Bounds on the pair-binding energy of an 11-site piece of the triangular lattice in the attractive Hubbard model

The sites, with one orbital each, lie on a triangular grid:

                     1
   2   3   4   5   6
 7   8       9  10  11

The 16 nearest-neighbour bonds are 2–3–4–5–6, 7–8, 9–10–11, 1–6, 2–7, 2–8, 3–8, 4–9, 5–9, 5–10, 6–10 and 6–11. The Hamiltonian is H = −t Σ hᵢⱼ + Σ εᵢnᵢ + U Σ nᵢ↑nᵢ↓, where hᵢⱼ = Σσ (c†ᵢσ cⱼσ + h.c.) hops along a bond. Here t = −1 and U = −8, so energies are in units of |t|. The site energy εᵢ is 2 on site 3, and 0 elsewhere.

E(N) is the lowest energy of this finite lattice model with N electrons and any spin. We bound Δ = E(10) + E(8) − 2E(9).

Bounds are rounded outwards (lower ones down, upper ones up). Differences and percentages come from the printed numbers.

The one-electron levels are −1.9324, −1.7824, −1.2729, −1, −0.7260, −0.6890, 0.2878, 0.9446, 1.5262, 3.1086 and 3.5354, so nine free electrons leave an open shell, with one in the orbital at −0.7260. Site by site, the frontier orbital is (0.42, −0.02, −0.02, 0.11, −0.58, −0.30, 0.06, −0.02, 0.53, 0.09, 0.29) at −0.7260.

energy | N = 8 | N = 9 | N = 10 | second difference
free electrons | −11.9754 | −12.7014 | −13.4274 | 0.0000
least interaction energy | −32 | −32 | −40 | −8
best determinant found (upper bounds) | −34.739 | −36.494 | −43.122 | −4.873
Lanczos vector (upper bounds) | −35.730 | −37.663 | −44.237 | −4.641

The Lanczos vectors have spins 0, 1/2 and 0. To prove Δ < 0, a lower bound on E(9) must exceed the mean of its neighbours' upper bounds, −39.9835. For each N we minimize ⟨H⟩ over moments for which ⟨A†B⟩ is a positive semidefinite matrix and ⟨A†(Σnᵢ − N)⟩ = 0, averaging over the symmetry (2↔8), and verify the dual solution in interval arithmetic. For N = 9 every multiplet has a member with total Sᶻ = ½, so that is fixed too. Rung 0 draws A and B from 1, cᵢσ, nᵢ, nᵢ↑nᵢ↓, cᵢ↑cᵢ↓ and the spins Sᵢ, and each later rung adds a family, all together with adjoints, spin-rotated images and i ↔ j.

rung | added | most moments | seconds | E(8) ≥ | E(9) ≥ | E(10) ≥ | Δ ≥ | Δ ≤
0 | – | 625 | 0.5 | −43.976 | −44.702 | −53.428 | −22.078 | 9.437
1 | nᵢ↓cᵢ↑ on the 11 sites | 899 | 0.9 | −36.915 | −39.524 | −45.489 | −7.078 | −0.919
2 | c†ⱼ↓cᵢ↑cᵢ↓ on the 16 bonds | 2369 | 9.3 | −36.557 | −39.037 | −45.146 | −6.377 | −1.893
3 | c†ᵢσ cⱼσ′ and cᵢσ cⱼσ′ on the 16 bonds | 4367 | 39 | −36.122 | −38.542 | −44.709 | −5.505 | −2.883

Rung 1 is the first to prove Δ < 0, so no chemical potential makes N = 9 the ground state. Moving one electron between two separate copies that hold 9 each lowers their total energy by 2.883 to 5.505. The last brackets on the three energies are 0.392, 0.879 and 0.472 wide, which makes that on Δ 2.622 wide, or 56% of the trial states' |Δ|.

Rung 2 gives these bounds when it is told less about the sector. With only the mean number fixed, it admits an equal mixture of 8 and 10 electrons, so no list of operators could prove Δ < 0.

rung 2 with | E(8) ≥ | E(9) ≥ | E(10) ≥ | Δ ≥ | Δ ≤
no condition on Sᶻ | −36.557 | −40.899 | −45.146 | −6.377 | 1.831
only ⟨Σnᵢ⟩ = N | −36.558 | −40.899 | −45.148 | −6.380 | 1.831

These are some of the last rung's uncertified moments, with the symmetry-averaged trial states' in brackets.

moment | N = 8 | N = 9 | N = 10
⟨n₁⟩ | 0.147 (0.184) | 0.250 (0.183) | 0.282 (0.186)
⟨n₂⟩ | 0.896 (0.743) | 1.071 (0.758) | 1.278 (1.498)
⟨n₃⟩ | 0.041 (0.027) | 0.085 (0.042) | 0.061 (0.046)
⟨n₄⟩ | 0.812 (0.988) | 0.864 (1.070) | 1.023 (0.977)
⟨n₅⟩ | 1.021 (0.973) | 1.114 (1.313) | 1.120 (0.979)
⟨n₆⟩ | 1.122 (1.282) | 1.092 (1.389) | 1.190 (1.285)
⟨n₇⟩ | 0.587 (0.509) | 0.714 (0.490) | 0.868 (0.968)
Σ⟨nᵢ↑nᵢ↓⟩ | 3.623 (3.632) | 3.717 (3.704) | 4.550 (4.553)

Around other electron numbers, rung 2 gives:

N | E(N) ≥ | E(N) ≤ | Δ ≥ | trial Δ | Δ ≤
5 | −21.356 | −20.171 | – | – | –
6 | −27.710 | −27.088 | 2.467 | 4.990 | 6.234
7 | −30.353 | −29.015 | −6.237 | −4.788 | −2.112
8 | −36.557 | −35.730 | 2.070 | 4.782 | 6.436
9 | −39.037 | −37.663 | −6.377 | −4.641 | −1.893
10 | −45.146 | −44.237 | 2.058 | 4.642 | 6.460
11 | −47.379 | −46.169 | −6.076 | −4.416 | −1.996
12 | −53.268 | −52.517 | 2.280 | 4.573 | 6.075
13 | −55.375 | −54.292 | – | – | –